Quantum Max Cut on a ring of 9 with third-neighbour bonds, with weights

On 9 qubits, hᵢⱼ = (1 − SWAPᵢⱼ)/2 projects on a singlet. Bound the top eigenvalue λ of Σ w hᵢⱼ over the 18 edges:
w = 3 on 1–2, 1–9, 2–3, 3–4, 4–5, 5–6, 6–7, 7–8, 8–9
w = 1 on 1–4, 1–7, 2–5, 2–8, 3–6, 3–9, 4–7, 5–8, 6–9

Bounds are rounded outwards (lower ones down, upper ones up). Percentages come from the printed bounds, and the share of λ that the matching achieves is rounded down.

Any state's score bounds λ from below. A maximum cut, {1,3,5,7,9} | {2,4,6,8}, misses 1–7, 1–9, 2–8, 3–9, and scores 30/2 as a product state. Singlets on the matching 1–9, 2–3, 5–6, 7–8 leave 1/4 on the other edges, and score 12 + 24/4 = 18.

From above, a star of d edges has Σh ≤ (d+1)/2, so the positive parts of 2⟨h⟩ − 1 form a fractional matching. Its dual, yᵢ + yⱼ ≥ w with y = 3/2 on every vertex, gives λ ≤ (36 + 13.5)/2 = 24.75.

Squares of Hermitian operators are nonnegative, and expand by h² = h and {hᵢⱼ, hᵢₖ} = (hᵢⱼ + hᵢₖ − hⱼₖ)/2. Images are under the 18 symmetries generated by (2 9)(3 8)(4 7)(5 6) and (1 2 3 4 5 6 7 8 9).
  (4 − 2(h₁₂ + h₁₉) − (h₁₄ + h₁₇))² = 16 − 8(h₁₂ + h₁₉) − 4.5(h₁₄ + h₁₇) − (h₂₄ + h₂₇ + h₄₉ + h₇₉) − 2h₂₉ − 0.5h₄₇, weight 1, 9 images
  (7 − 4(h₁₂ + h₁₉) − (h₁₄ + h₁₇))² = 49 − 28(h₁₂ + h₁₉) − 8.5(h₁₄ + h₁₇) − 2(h₂₄ + h₂₇ + h₄₉ + h₇₉) − 8h₂₉ − 0.5h₄₇, weight 4, 9 images
The weighted sum is ≥ 0, with constant 9×16 + 9×4×49 = 1908. Dropping non-edges, each coefficient of −h should reach 80w:
  9 edges like 1–2: 2×8 + 2×4×28 = 240
  9 edges like 1–4: 2×4.5 + 0.5 + 2×4×8.5 + 4×0.5 = 79.5, short by 0.5 each
Since h ≤ 1, λ ≤ (1908 + 4.5)/80 < 23.9063.

Diagonalization certifies 21.40285 ≤ λ ≤ 21.40286. Measured from the lower end, the stars are 16% off and these squares 12%. At level k of a hierarchy, a semidefinite program finds the best sum of squares of degree-k polynomials in Paulis or swaps:
  Pauli level 1 (4 moments): λ ≤ 31.4038, 47% off
  swap level 1 (34 moments): λ ≤ 22.5170, 5.2% off
  Pauli level 2 (34 moments): λ ≤ 22.1022, 3.3% off
  swap level 1 plus products of two edges (124 moments, 0.3 s): λ ≤ 21.40286, <0.001% off

Uncertified ⟨h⟩ at swap level 1 (in brackets, one of several top eigenstates, symmetrized), for one edge of each symmetry class: 0.70 (0.67) on 1–2, 0.40 (0.38) on 1–4. The relaxation puts 12.337 on the 36 pairs within {1…9}, where a total spin ≥ 1/2 allows (9 − 1)(9 + 3)/8 = 12. That constraint alone gives 22.0732, closing 40% of the gap.

Total spin 9/2 scores 0. For each lower total spin S, the top eigenvalue, and its bound from swap level 1 with ⟨hS²⟩ = S(S+1)⟨h⟩ imposed:
  S = 7/2, irrep [8,1], dimension 9 − 1 = 8: x/2 ≈ 7.319, where x³ − 27x² + 216x − 513 = 0; bound 7.559
  S = 5/2, irrep [7,2], dimension 36 − 9 = 27: 13.541; bound 14.389
  S = 3/2, irrep [6,3], dimension 84 − 36 = 48: 18.244; bound 19.309
  S = 1/2, irrep [5,4], dimension 126 − 84 = 42: 21.403; bound 21.987
Only S = 1/2 has a bound reaching λ.

By the printed squares alone, the matching achieves 18/23.9063 ≥ 75.2% of λ. With an integral matching the star formula would read (36 + 12)/2 = 24, and the squares prove that too.